Choosing N-representability conditions beyond P, Q and G: 10 electrons in 8 orbitals of difluoramine with its F1–N and N–F3 bonds stretched to 2.20 Å

Difluoramine (F₂HN, SMILES FNF, with its heavy atoms numbered from the left), with its F1–N and N–F3 bonds stretched from 1.38 to 2.20 Å. Bond lengths in Å: N–H 1.04. We keep 10 electrons in 8 localized RHF/cc-pVDZ orbitals, and freeze the other 16. Filled in the mean field: 1 = σ(N–H), 2 = σ(F1–N), 3 = σ(N–F3), 4 = p(F1), 5 = p(F3). Empty: 6 = σ*(F1–N), 7 = σ*(N–F3), 8 = σ*(N–H).

H = Σ h_pq E_pq + ½ Σ (pq|rs)(E_pq E_rs − δ_qr E_ps), where E_pq = a_p†a_q + b_p†b_q, and a and b annihilate up and down electrons. Our bounds are for this finite model, defined by these rounded integrals, with h_pq = h_qp, (pq|rs) = (qp|rs) = (rs|pq) and all others zero. Repulsion integrals under 12 were replaced by their mean field. All energies are in millihartree.
h11 = −4107, h22 = −3831, h33 = −3831, h44 = −3808, h55 = −3808, h66 = −3773, h77 = −3773, h88 = −2888, h12 = −71, h13 = −71, h14 = 1, h15 = 1, h16 = 56, h17 = −56, h18 = −375, h23 = −36, h24 = 1, h25 = −10, h26 = −61, h27 = −8, h28 = −26, h34 = −10, h35 = 1, h36 = 8, h37 = 61, h38 = −26, h45 = −1, h47 = 54, h56 = −54, h67 = −15, h68 = 36, h78 = −36
(11|11) = 817, (11|22) = 356, (11|33) = 356, (11|44) = 218, (11|55) = 218, (11|66) = 478, (11|77) = 478, (11|88) = 676, (22|22) = 568, (22|33) = 254, (22|44) = 595, (22|55) = 183, (22|66) = 518, (22|77) = 315, (22|88) = 314, (33|33) = 568, (33|44) = 183, (33|55) = 595, (33|66) = 315, (33|77) = 518, (33|88) = 314, (44|44) = 909, (44|55) = 153, (44|66) = 468, (44|77) = 206, (44|88) = 204, (55|55) = 909, (55|66) = 206, (55|77) = 468, (55|88) = 204, (66|66) = 568, (66|77) = 418, (66|88) = 412, (77|77) = 568, (77|88) = 412, (88|88) = 648
(12|12) = 18, (13|13) = 18, (16|16) = 35, (17|17) = 35, (18|18) = 163, (24|24) = 28, (26|26) = 236, (35|35) = 28, (37|37) = 236, (46|46) = 18, (57|57) = 18, (67|67) = 19, (68|68) = 18, (78|78) = 18
(11|18) = 73, (11|23) = 14, (11|26) = −170, (11|28) = 13, (11|37) = 170, (11|38) = 13, (11|67) = 16, (22|12) = 16, (22|16) = −16, (22|18) = 59, (22|26) = 111, (22|36) = −12, (22|37) = 87, (22|47) = −12, (33|13) = 16, (33|17) = 16, (33|18) = 59, (33|26) = −87, (33|27) = 12, (33|37) = −111, (33|56) = 12, (44|12) = 14, (44|16) = −12, (44|18) = 17, (44|26) = 266, (44|27) = −14, (44|36) = −12, (44|37) = 36, (44|47) = −30, (55|13) = 14, (55|17) = 12, (55|18) = 17, (55|26) = −36, (55|27) = 12, (55|36) = 14, (55|37) = −266, (55|56) = 30, (66|18) = 110, (66|26) = −24, (66|37) = 137, (66|56) = −12, (77|18) = 110, (77|26) = −137, (77|37) = 24, (77|47) = 12, (88|26) = −136, (88|28) = 13, (88|37) = 136, (88|38) = 13, (88|67) = 12
(12|16) = −25, (12|68) = −14, (13|17) = 25, (13|78) = 14, (16|28) = −13, (16|68) = 21, (17|38) = 13, (17|78) = 21, (18|26) = −58, (18|37) = 58, (23|26) = −12, (23|37) = 12, (24|46) = 22, (26|37) = −65, (26|47) = −16, (27|67) = −12, (35|57) = −22, (36|67) = 12, (37|56) = −16

How cheaply can we bound the energy E of the lowest singlet to within 5? The variational 2-RDM (two-electron reduced density matrix) lower bound, or bootstrap, is a semidefinite program. Its unknowns are the one- and two-body moments (expectation values), and it minimizes ⟨H⟩ under conditions that the true state meets. The moments that it finds, the minimizer, need not be those of any state. They can be taken real, and averaged over spin rotations. We start with the sum rules ⟨N⟩ = 10, ⟨E_pq N⟩ = 10⟨E_pq⟩ and ⟨S²⟩ = 0, and with ⟨O†O⟩ ≥ 0 for every O that removes two electrons (the P condition), adds two (Q) or moves one (G). At each step we try further conditions, going on to larger ones, up to a limit, if none gains much. We shortlist them by their results, and from that list keep the cheapest that meets the target, or else the cheapest that gains at least two thirds as much as the best.

For orbital 1, say, α1 = a1†a1, β1 = b1†b1, α1′ = 1 − α1, n1 = E11, m1 = 2 − n1, S1 is its spin, and z1, s1 and d1 project on zero, single and double occupation. A configuration lists the number of electrons in each orbital. The upper bound comes from a truncated configuration-interaction (CI) trial state, here multireference CISD (up to two electrons moved from 22222000, 20222200 or 22022020), at −22994.75. Its main configurations, with their weights rounded down, are 22222000 62.5%, 20222200 14.2%, 22022020 14.2%, 20022220 2.8%, 21222100 1.3%, 22122010 1.3%. We build several such states with the help of full CI, which is affordable here, and pick one with a small error. Full CI also guides the search, by showing how much is left to gain. Numbers are computed in floating point unless they are called proved. Proved bounds are rounded outwards. Unproved energies and gains can be off by 1 in their last digit, as we round them so that they add up. Working uses the printed numbers, an expectation value given without working uses the unrounded moments, and a 0 may be a small number rounded.

Step 1. P, Q and G give −23017.28, which leaves a gap of 22.53. We show a few of the moments, rounded, in units of 10⁻³. We mostly pick ones that differ a lot from the trial state's, or that a test below depends on.
moment | meaning | trial state | minimizer
m4 | holes in p(F1) | 4 | 68
m5 | holes in p(F3) | 4 | 68
z1 | σ(N–H) empty | 7 | 16
z2 | σ(F1–N) empty | 177 | 171
m2n6 | holes in σ(F1–N) times electrons in σ*(F1–N) | 733 | 775
E62 | an electron from σ(F1–N) to σ*(F1–N) | −78 | −31
E21E86 | electrons from σ(N–H) to σ(F1–N) and from σ*(F1–N) to σ*(N–H) | 48 | 85
Against the trial state, the minimizer changes the terms of H that move no electrons by +56.9. Among the others, it saves most on moving an electron from σ(F1–N) to σ*(F1–N) (−33.3), then an electron from σ(N–F3) to σ*(N–F3) (−33.3), then two electrons from σ(F1–N) and σ(N–F3) to σ*(F1–N) and σ*(N–F3) (−15.1).

Erdahl's T1 condition is ⟨O†O + OO†⟩ ≥ 0 for any sum O of products of three annihilators. The three-body terms cancel. T2 is like T1, but for products of a creator followed by two annihilators. The negative eigenvalues of the whole T1 matrix, over spin orbitals, add up to −637 in those units, with most weight on products of the orbitals 267 (13%), 367 (13%), 236 (10%) and 237 (10%). Those of T2 add up to −3485, led by 2†37 (4%), 3†26 (4%), 6†37 (3%) and 7†26 (3%).

To find the numbered tests, we scan thousands of simple inequalities at the minimizer, and pick a few that it breaks, favouring short ones with a large estimated gain. For contrast, we sometimes add one that it meets.

(1) X = n6 − m2, the electrons in σ(F1–N) and σ*(F1–N) less 2, takes integer values, so X² ≥ X.
⟨X⟩ = ⟨n6 − m2⟩ = 476 − 407 = 69
⟨X²⟩ = ⟨m2 + n6 + 2 z2 + 2 d6 − 2 m2n6⟩ = 407 + 476 + 2(171) + 2(187) − 2(775) = 49
⟨½X(X − 1)⟩ = ½(49) − ½(69) = −10, which is impossible. The trial state gives 2.1. Mixing in 10/12.1 ≈ 83% of the trial state would repair it, so alone it can close at most that much of the gap.

(2) This tests the amplitude for moving two electrons from σ(N–H) and σ*(F1–N) to σ(F1–N) and σ*(N–H) with the T2 operators u = b1†a1a8, v = b2†a1a6 and w = b3†a1a7, writing (u,v) for ⟨u†v + vu†⟩.
(u,u) = ⟨α1β1′α8 + α1′β1α8′⟩ = ⟨α1′ − α1′β1′ − α1′α8 + β1′α8⟩ = 21 − 16 − 19 + 15 = 1
(v,v) = ⟨α1β2′α6 + α1′β2α6′⟩ = ⟨α1′ − α1′β2′ − α1′α6 + β2′α6⟩ = 21 − 10 − 10 + 188 = 189
(w,w) = ⟨α1β3′α7 + α1′β3α7′⟩ = ⟨α1′ − α1′β3′ − α1′α7 + β3′α7⟩ = 21 − 10 − 10 + 188 = 189
(u,v) = ⟨−a8†b2†b1a6⟩ = −21
(u,w) = ⟨−a8†b3†b1a7⟩ = 21
(v,w) = ⟨−a7†b2†b3a6⟩ = −3
For O = 10u + v − w, (O,O) = 100(1) + 189 + 189 + 20(−21) − 20(21) − 2(−3) = −356, which is impossible. The trial state gives 250.

T2′ extends T2 by letting each of its two squares add its own single annihilators, on any of the same orbitals, to O. Braces limit O to some orbitals. Three sets in braces give the orbitals for each of O's three factors. We can ask that a few orbitals have a positive reduced density matrix, with only the electron numbers and spins that the other orbitals can complete. Its higher moments are new unknowns, shared with any other condition on those orbitals.
A condition's cost is its number of Lagrange multipliers: one for an equation or inequality, and r(r + 1)/2 for each spin block with r rows, which makes 6304 for P, Q and G. Its least eigenvalue is that of its matrix at the current minimizer, in the moments' units, with a row for each distinct product of operators. Its gain is the rise in the bound when we add it and solve again. A density matrix has a row for each allowed state. Higher moments are chosen to make the least eigenvalue as large as possible, even where kept conditions share them.
To search for good orbitals for a type of condition, we estimate the gains of many choices, solve with up to three of the most promising, and list the best. Other candidates may just take the orbitals of a numbered test. In all we solve with 15 conditions, and list 10.
condition | cost | least eigenvalue | gain
(1) alone | 1 | – | 0.11
(2) with any coefficients | 6 | −3.6 | 0.74
(1) for every choice of orbitals | 28 | – | 0.18
T2 on {1,7} | 39 | −0.25 | 0.00
T2 on {1,2,3}†{1}{6,7,8} | 216 | −4.3 | 1.00
T2′ on {2,3,6}†{3,7}{3,7} | 216 | −35 | 0.87
T1 on {2,3,6,7} | 220 | −52 | 2.52
density matrices of all pairs | 420 | −1.3 | 0.31
T1 on {4,6,7}{2,3,6,7}{2,3,6,7} | 650 | −53 | 3.16
T2 on {2,3,6}†{3,6}{3,4,6,7} | 786 | −46 | 1.54
We keep T1 on {2,3,6,7}, and the gap falls to 20.01.

Step 2. The unit is now 10⁻⁴.
moment | meaning | trial state | minimizer
m4 | holes in p(F1) | 38 | 568
m5 | holes in p(F3) | 38 | 568
z1 | σ(N–H) empty | 68 | 157
E62 | an electron from σ(F1–N) to σ*(F1–N) | −781 | −379
E21E86 | electrons from σ(N–H) to σ(F1–N) and from σ*(F1–N) to σ*(N–H) | 478 | 855

The negative eigenvalues of T1 add up to −3579, led by 168 (9%), 178 (9%), 128 (5%) and 138 (5%). Those of T2 add up to −22221, led by 6†37 (2%), 7†26 (2%), 6†18 (2%) and 7†18 (2%).

(3) This tests the amplitude for moving two electrons from σ(N–H) and σ*(F1–N) to σ(F1–N) and σ*(N–H) with the T2 operators u = b1†a1a8, v = b2†a1a6 and w = b7†a1a3.
(u,u) = ⟨α1β1′α8 + α1′β1α8′⟩ = ⟨α1′ − α1′β1′ − α1′α8 + β1′α8⟩ = 203 − 157 − 186 + 152 = 12
(v,v) = ⟨α1β2′α6 + α1′β2α6′⟩ = ⟨α1′ − α1′β2′ − α1′α6 + β2′α6⟩ = 203 − 96 − 100 + 1820 = 1827
(w,w) = ⟨α1α3β7′ + α1′α3′β7⟩ = ⟨1 − α1′ − α3′ − β7 + α1′α3′ + α1′β7 + α3′β7⟩ = 10000 − 203 − 1972 − 2260 + 67 + 120 + 1820 = 7572
(u,v) = ⟨−a8†b2†b1a6⟩ = −212
(u,w) = ⟨−a8†b7†b1a3⟩ = 378
(v,w) = ⟨−a6†b7†b2a3⟩ = −41
For O = 20u + 2v − w, (O,O) = 400(12) + 4(1827) + 7572 + 80(−212) − 40(378) − 4(−41) = −12236, which is impossible. The trial state gives 11016. So alone it can close at most 12236/23252 ≈ 53% of the gap.

We solve with 19 conditions, and list 10.
condition | cost | least eigenvalue | gain
(3) alone | 1 | – | 0.55
T1 on {1,3,7,8} | 220 | −56 | 1.30
T2 on {1,3,7} | 423 | −65 | 0.35
T2′ on {1,3,7} | 606 | −66 | 0.35
T1 on {8}{1,3,6,8}{1,2,3,4,7,8} | 606 | −67 | 2.15
T2′ on {1,8}†{1,3,7}{1,7,8} | 744 | −72 | 1.45
T2 on {1,2,3,6,7}†{1}{1,6,7,8} | 750 | −58 | 1.46
T1 on {1,2,3,7,8} | 875 | −62 | 1.95
T1 on {6,7,8}{1,2,7,8}{1,3,6,8} | 1675 | −80 | 4.61
T2′ on {1,8}†{1,2,8}{2,3,6,7} | 1964 | −78 | 1.95
We keep T1 on {6,7,8}{1,2,7,8}{1,3,6,8}, and the gap falls to 15.40.

Step 3.
moment | meaning | trial state | minimizer
m4 | holes in p(F1) | 38 | 509
m5 | holes in p(F3) | 38 | 509
z3 | σ(N–F3) empty | 1770 | 1711
m3n7 | holes in σ(N–F3) times electrons in σ*(N–F3) | 7328 | 7489
E62 | an electron from σ(F1–N) to σ*(F1–N) | −781 | −408

The negative eigenvalues of T1 add up to −2279, led by 267 (7%), 367 (7%), 236 (7%) and 237 (7%). Those of T2 add up to −19195, led by 2†26 (2%), 3†37 (2%), 6†26 (2%) and 7†37 (2%).

(4) W = S1·S3 − 3 S1·S4 vanishes unless σ(N–H) has an unpaired electron. If only orbital 3 has one too, W ≥ −¾, and if only 4 has, W ≥ −¾. If both have, W is −½ in the quartet and ½ ± ½√13 in the doublets. So, rounding down, W ≥ −(11/8) s1.
⟨(11/8) s1 + S1·S3 − 3 S1·S4⟩ = (11/8)(112) + (−47) − 3(20) = 47, so it holds. The trial state gives 128.

(5) X = n7 − m3, the electrons in σ(N–F3) and σ*(N–F3) less 2, takes integer values, so X² ≥ X.
⟨X⟩ = ⟨n7 − m3⟩ = 4408 − 3901 = 507
⟨X²⟩ = ⟨m3 + n7 + 2 z3 + 2 d7 − 2 m3n7⟩ = 3901 + 4408 + 2(1711) + 2(1835) − 2(7489) = 423
⟨½X(X − 1)⟩ = ½(423) − ½(507) = −42, which is impossible. The trial state gives 21.4.

We solve with 16 conditions, and list 10.
condition | cost | least eigenvalue | gain
density matrix of {3,7} | 15 | −5.1 | 0.05
(5) for every choice of orbitals | 28 | – | 0.09
T1 on {2,3,7}{2,5,6}{3,6,7} | 583 | −115 | 0.45
T1 on {8}{1,3,6,8}{1,2,3,4,7,8} | 606 | −19 | 0.02
density matrix of {2,3,6,7} | 902 | −4.0 | 2.86
T2 on {2,3,4,5,6}†{3,4}{2,3,7} | 1865 | −113 | 0.33
T2′ on {2,3,4,5,6,7}†{6,7}{3,6,7} | 2001 | −166 | 0.75
T1 on {2,3,4,5,6,7} | 2695 | −161 | 1.27
T2′ on {2,3,5,6,7}†{3,6}{2,3,5,6,7} | 4725 | −149 | 1.43
T2 on {2,3,4,5,6,7}†{2,6,7}{2,3,6,7} | 4761 | −174 | 1.36
The last addition has cut the gain of T1 on {8}{1,3,6,8}{1,2,3,4,7,8} from 2.15 to 0.02. We keep the density matrix of {2,3,6,7}, and the gap falls to 12.54.

Step 4.
moment | meaning | trial state | minimizer
m4 | holes in p(F1) | 38 | 320
m5 | holes in p(F3) | 38 | 320
S4·S7 | spin correlation of p(F1) and σ*(N–F3) | −22 | −163
E62 | an electron from σ(F1–N) to σ*(F1–N) | −781 | −585
E73 | an electron from σ(N–F3) to σ*(N–F3) | 781 | 585
Against the trial state, the minimizer changes the terms of H that move no electrons by +29.2. Among the others, it saves most on moving an electron from σ(F1–N) to σ*(F1–N) (−14.0), then an electron from σ(N–F3) to σ*(N–F3) (−14.0), then two electrons from σ(F1–N) and σ(N–F3) to σ*(F1–N) and σ*(N–F3) (−5.7).

The negative eigenvalues of T1 add up to −1273, led by 168 (6%), 178 (6%), 148 (5%) and 158 (5%). Those of T2 add up to −13753, led by 4†57 (2%), 5†46 (2%), 6†18 (2%) and 7†18 (2%).

We solve with 18 conditions, and list 12.
condition | cost | least eigenvalue | gain
density matrices of all pairs | 420 | 0.12 | 0.00
T1 on {1,3,4,7,8} | 875 | −33 | 0.18
density matrix of {1,3,7,8} | 902 | −1.2 | 0.70
T2′ on {4,7}†{2,5,6}{3,7,8} | 1446 | −55 | 0.29
density matrices of {1,2,6,8} and {1,3,7,8} | 1804 | −1.2 | 1.48
T1 on {7,8}{1,2,3,4,6,7}{1,2,3,5,6,7,8} | 5037 | −39 | 0.29
T1 on {1,2,3,5,6,7,8} | 6958 | −61 | 1.29
T2 on {3,4,5,6,7}†{3,6,7}{2,3,4,5,6,7} | 11010 | −100 | 0.57
all of T1 | 15792 | −82 | 1.96
T2 on {1,2,3,4,5,6,7}†{3,4,6,7}{2,3,4,5,6,7} | 30051 | −163 | 1.34
T2 on {1,2,3,4,5,6,7}†{2,3,6,8}{1,2,4,5,6,7,8} | 66220 | −174 | 3.62
T2′ on {1,2,3,4,5,6,7,8}†{1,2,3,4,7}{2,3,5,6,7} | 70968 | −245 | 4.62
We keep T2 on {1,2,3,4,5,6,7}†{2,3,6,8}{1,2,4,5,6,7,8}, and the gap falls to 8.92.

Step 5.
moment | meaning | trial state | minimizer
m4 | holes in p(F1) | 38 | 232
m5 | holes in p(F3) | 38 | 218
S4·S7 | spin correlation of p(F1) and σ*(N–F3) | −22 | −103
E62 | an electron from σ(F1–N) to σ*(F1–N) | −781 | −647
E73 | an electron from σ(N–F3) to σ*(N–F3) | 781 | 659

The negative eigenvalues of T1 add up to −275, led by 178 (19%), 168 (13%), 377 (6%) and 138 (6%). Those of T2 add up to −1410, led by 7†18 (5%), 1†17 (4%), 7†37 (4%) and 8†18 (3%).

condition | cost | least eigenvalue | gain
density matrices of all pairs | 420 | 0.10 | 0.00
T2 on {1,3,4,7,8} | 9150 | −19 | 0.09
all of T1 | 15792 | −23 | 0.52
T2 on {1,2,3,4,6,7,8}†{1,2,3,4,7,8}{1,2,3,6,7,8} | 65163 | −29 | 1.09
T2′ on {1,2,3,4,5,6,7,8}†{1,2,3,4,7}{2,3,5,6,7} | 70968 | −82 | 1.67
We keep T2′ on {1,2,3,4,5,6,7,8}†{1,2,3,4,7}{2,3,5,6,7}, and the gap falls to 7.25.

Step 6.
moment | meaning | trial state | minimizer
m4 | holes in p(F1) | 38 | 156
m5 | holes in p(F3) | 38 | 164
S5·S6 | spin correlation of p(F3) and σ*(F1–N) | −22 | −77
E62 | an electron from σ(F1–N) to σ*(F1–N) | −781 | −706
E73 | an electron from σ(N–F3) to σ*(N–F3) | 781 | 699

The negative eigenvalues of T1 add up to −116, led by 168 (18%), 138 (14%), 377 (11%) and 118 (10%). Those of T2 add up to −670, led by 7†18 (11%), 8†18 (7%), 1†17 (6%) and 1†18 (5%).

condition | cost | least eigenvalue | gain
density matrices of all pairs | 420 | 0.10 | 0.00
all of T1 | 15792 | −15 | 0.35
T2′ on {1,2,3,6,7,8}†{1,2,3}{1,4,6,7,8} | 21336 | −19 | 0.63
T2 on {1,2,3,4,6,7,8} | 69874 | −24 | 0.72
We keep T2′ on {1,2,3,6,7,8}†{1,2,3}{1,4,6,7,8}, and the gap falls to 6.62.

Step 7.
moment | meaning | trial state | minimizer
m4 | holes in p(F1) | 38 | 141
m5 | holes in p(F3) | 38 | 149
S5·S6 | spin correlation of p(F3) and σ*(F1–N) | −22 | −73
E62 | an electron from σ(F1–N) to σ*(F1–N) | −781 | −712
E73 | an electron from σ(N–F3) to σ*(N–F3) | 781 | 704
Against the trial state, the minimizer changes the terms of H that move no electrons by +16.1. Among the others, it saves most on moving an electron from σ(N–F3) to σ*(N–F3) (−7.2), then an electron from σ(F1–N) to σ*(F1–N) (−6.7), then an electron from σ(N–H) to σ*(N–H) (−4.1).

The negative eigenvalues of T1 add up to −90, led by 168 (13%), 377 (13%), 188 (12%) and 118 (11%). Those of T2 add up to −458, led by 7†18 (11%), 1†17 (5%), 8†18 (4%) and 8†78 (4%).

condition | cost | least eigenvalue | gain
density matrices of all pairs | 420 | 0.10 | 0.00
all of T1 | 15792 | −12 | 0.20
T2′ on {1,2,3,6,7,8} | 30201 | −24 | 1.11
We keep T2′ on {1,2,3,6,7,8}, and the gap falls to 5.51.

Step 8.
moment | meaning | trial state | minimizer
m4 | holes in p(F1) | 38 | 114
m5 | holes in p(F3) | 38 | 115
n7 | electrons in σ*(N–F3) | 3836 | 4043
E62 | an electron from σ(F1–N) to σ*(F1–N) | −781 | −740
E73 | an electron from σ(N–F3) to σ*(N–F3) | 781 | 738

The negative eigenvalues of T1 add up to −13, led by 178 (24%), 138 (19%), 168 (18%) and 128 (10%). Those of T2 add up to −142, led by 7†18 (5%), 6†18 (4%), 3†18 (3%) and 2†18 (3%).

condition | cost | least eigenvalue | gain
density matrices of all pairs | 420 | 0.09 | 0.00
all of T1 | 15792 | −4.7 | 0.01
T2′ on {1,2,3,4,5,6,7}†{2,3,6,7}{1,2,3,4,5,6,7,8} | 74063 | −14 | 0.23
T2 on {1,2,3,4,5,6,7,8}†{2,3,6,7,8}{1,2,3,5,6,7,8} | 77860 | −4.1 | 0.01
We keep T2′ on {1,2,3,4,5,6,7}†{2,3,6,7}{1,2,3,4,5,6,7,8}, and the gap falls to 5.28.

We stop here, at our limit of eight steps.

These eight additions cost 265585, and fall short of the target. Leaving out each addition in turn would lose 0.00, 0.00, 0.26, 0.00, 0.04, 0.00, 1.13 and 0.23. For comparison, P, Q and G would leave 12.33 with all of T1 at a cost of 15792, or 4.92 with all of T2′ at a cost of 164856.

For the conditions that we kept, the Lagrange multipliers write H as a constant plus terms with nonnegative expectation values (a sum-of-squares certificate, too long to print). Rounding them and the trial state, checking in exact arithmetic and rounding the result outwards proves −23000.03 ≤ E ≤ −22994.75.
Evaluating the certificate in the trial state shows where the remaining gap is, rounded so as to add up: 0.09 in P, 0.38 in Q, 1.11 in G, 0.01 in T1 on {6,7,8}{1,2,7,8}{1,3,6,8}, 0.47 in the density matrix of {2,3,6,7}, 0.01 in T2 on {1,2,3,4,5,6,7}†{2,3,6,8}{1,2,4,5,6,7,8}, 0.33 in T2′ on {1,2,3,4,5,6,7,8}†{1,2,3,4,7}{2,3,5,6,7}, 1.81 in T2′ on {1,2,3,6,7,8} and 1.07 in T2′ on {1,2,3,4,5,6,7}†{2,3,6,7}{1,2,3,4,5,6,7,8}. The other conditions have under 0.01 each. Full CI gives −22998.53, so 3.78 of the gap is the trial state's own error.